Bazley's projection for a perturbed oscillator in five dimensions

(a) A particle in five dimensions has H = −∇² + V with V = V₀ + P, V₀ = r² and P = r⁴/10 (ħ²/2m = 1). E₀ is its lowest energy with angular momentum ℓ = 1. Bound E₀ from below using only matrix elements of 1/P.
(b) As in (a), with P = 6r⁴/5.

Bounds are rounded outwards (lower ones down, upper ones up). Gaps and percentages come from the rounded numbers as printed.

(a) Writing ψ = rYf(r), with Y a spherical harmonic, makes f a radial function in 7 dimensions, with ∇²f = f″ + 6f′/r and weight r⁶.

With V₀ alone the levels are eₙ = 4n + 7, so E₀ ≥ 7. As P > 0, Cauchy–Schwarz gives P ≥ Σ|φᵢ⟩(M⁻¹)ᵢⱼ⟨φⱼ| over the first few eigenfunctions, with Mᵢⱼ = (φᵢ, φⱼ/P). This leaves all other levels unmoved. Here 1/P = 10/r⁴. In units of ‖φ₀‖², integrals are averages over e^(−r²), with ⟨rⁿ⁺²⟩/⟨rⁿ⟩ = (n + 7)/2.

Start with φ₀ = e^(−r²/2):
  M₀₀ = ⟨10/r⁴⟩ = 8/3
The lowest level moves to 7 + 3/8 = 59/8, which is under e₁ = 11 and so bounds E₀.

Add φ₁ = (1 − 2r²/7)e^(−r²/2), of energy 11 and squared norm 2/7:
  M₀₁ = ⟨10/r⁴ − 20/(7r²)⟩ = 8/3 − 8/7 = 32/21
  M₁₁ = ⟨10/r⁴ − 40/(7r²) + 40/49⟩ = 8/3 − 16/7 + 40/49 = 176/147
On this span the operator is diag(e) + M⁻¹diag(‖φ‖²) = [[67/8, −1/2], [−7/4, 95/8]]. Its characteristic equation 64E² − 1296E + 6309 = 0 has no root below 8.14, which is under e₂ = 15 and so bounds E₀.

Add φ₂ = (1 − 4r²/7 + 4r⁴/63)e^(−r²/2), of energy 15 and squared norm 8/63:
  M₀₂ = ⟨10/r⁴ − 40/(7r²) + 40/63⟩ = 8/3 − 16/7 + 40/63 = 64/63
  M₁₂ = ⟨10/r⁴ − 60/(7r²) + 1000/441 − 80r²/441⟩ = 8/3 − 24/7 + 1000/441 − 40/63 = 128/147
  M₂₂ = ⟨10/r⁴ − 80/(7r²) + 2000/441 − 320r²/441 + 160r⁴/3969⟩ = 8/3 − 32/7 + 2000/441 − 160/63 + 40/63 = 320/441
On this span the operator is diag(e) + M⁻¹diag(‖φ‖²) = [[343/40, −9/10, 1/5], [−63/20, 587/40, −7/5], [63/40, −63/20, 663/40]]. Its characteristic equation 2560E³ − 101952E² + 1289336E − 5120787 = 0 has no root below 8.141, which is under e₃ = 19 and so bounds E₀.

Upper bound. Take f = (1 + r²/8)φ with φ = e^(−3r²/4). Averaging over the normalized φ², ⟨rⁿ⁺²⟩/⟨rⁿ⟩ = (n + 7)/3, so ⟨r²⟩ = 7/3, ⟨r⁴⟩ = 7, ⟨r⁶⟩ = 77/3 and ⟨r⁸⟩ = 1001/9. Then
  norm = ⟨r⁴/64 + r²/4 + 1⟩ = 7/64 + 7/12 + 1 = 325/192
  kinetic = ⟨9r⁶/256 + 15r⁴/32 + 25r²/16⟩ = 231/256 + 105/32 + 175/48 = 6013/768
  potential = ⟨r⁸/640 + 13r⁶/320 + 7r⁴/20 + r²⟩ = 1001/5760 + 1001/960 + 49/20 + 7/3 = 34559/5760
and E₀ ≤ (6013/768 + 34559/5760)/(325/192) < 8.1699.

So 8.1410 ≤ E₀ ≤ 8.1699, a gap of 2.5% of the shift that P causes (1.17). Numerically (uncertified) E₀ ≈ 8.16501. On the same scale the lower bounds 7.0000, 7.3750, 8.1400 and 8.1410 miss it by 100%, 68%, 2.1% and 2.1%, and the upper by 0.42%.

(b) With V₀ alone the levels are eₙ = 4n + 7, so E₀ ≥ 7. Here 1/P = 5/(6r⁴).

Start with φ₀ = e^(−r²/2):
  M₀₀ = ⟨5/(6r⁴)⟩ = 2/9
The lowest level moves to 7 + 9/2 = 23/2, but e₁ = 11 stays put and caps the bound.

Add φ₁ = (1 − 2r²/7)e^(−r²/2), of energy 11 and squared norm 2/7:
  M₀₁ = ⟨5/(6r⁴) − 5/(21r²)⟩ = 2/9 − 2/21 = 8/63
  M₁₁ = ⟨5/(6r⁴) − 10/(21r²) + 10/147⟩ = 2/9 − 4/21 + 10/147 = 44/441
On this span the operator is diag(e) + M⁻¹diag(‖φ‖²) = [[47/2, −6], [−21, 43/2]]. Its characteristic equation 4E² − 180E + 1517 = 0 has no root below 11.23, which is under e₂ = 15 and so bounds E₀.

Add φ₂ = (1 − 4r²/7 + 4r⁴/63)e^(−r²/2), of energy 15 and squared norm 8/63:
  M₀₂ = ⟨5/(6r⁴) − 10/(21r²) + 10/189⟩ = 2/9 − 4/21 + 10/189 = 16/189
  M₁₂ = ⟨5/(6r⁴) − 5/(7r²) + 250/1323 − 20r²/1323⟩ = 2/9 − 2/7 + 250/1323 − 10/189 = 32/441
  M₂₂ = ⟨5/(6r⁴) − 20/(21r²) + 500/1323 − 80r²/1323 + 40r⁴/11907⟩ = 2/9 − 8/21 + 500/1323 − 40/189 + 10/189 = 80/1323
On this span the operator is diag(e) + M⁻¹diag(‖φ‖²) = [[259/10, −54/5, 12/5], [−189/5, 551/10, −84/5], [189/10, −189/5, 339/10]]. Its characteristic equation 40E³ − 4596E² + 123374E − 898023 = 0 has no root below 12.35, which is under e₃ = 19 and so bounds E₀.

Upper bound. Take f = (1 + r²)φ with φ = e^(−3r²/2). Averaging over the normalized φ², ⟨rⁿ⁺²⟩/⟨rⁿ⟩ = (n + 7)/6, so ⟨r²⟩ = 7/6, ⟨r⁴⟩ = 7/4, ⟨r⁶⟩ = 77/24 and ⟨r⁸⟩ = 1001/144. Then
  norm = ⟨r⁴ + 2r² + 1⟩ = 7/4 + 7/3 + 1 = 61/12
  kinetic = ⟨9r⁶ + 6r⁴ + r²⟩ = 231/8 + 21/2 + 7/6 = 973/24
  potential = ⟨6r⁸/5 + 17r⁶/5 + 16r⁴/5 + r²⟩ = 1001/120 + 1309/120 + 28/5 + 7/6 = 1561/60
and E₀ ≤ (973/24 + 1561/60)/(61/12) = 7987/610 < 13.094.

So 12.350 ≤ E₀ ≤ 13.094, a gap of 12% of the shift that P causes (6.07). Numerically (uncertified) E₀ ≈ 13.0748. On the same scale the lower bounds 7.000, 11.000, 11.230 and 12.350 miss it by 100%, 34%, 30% and 12%, and the upper by 0.32%.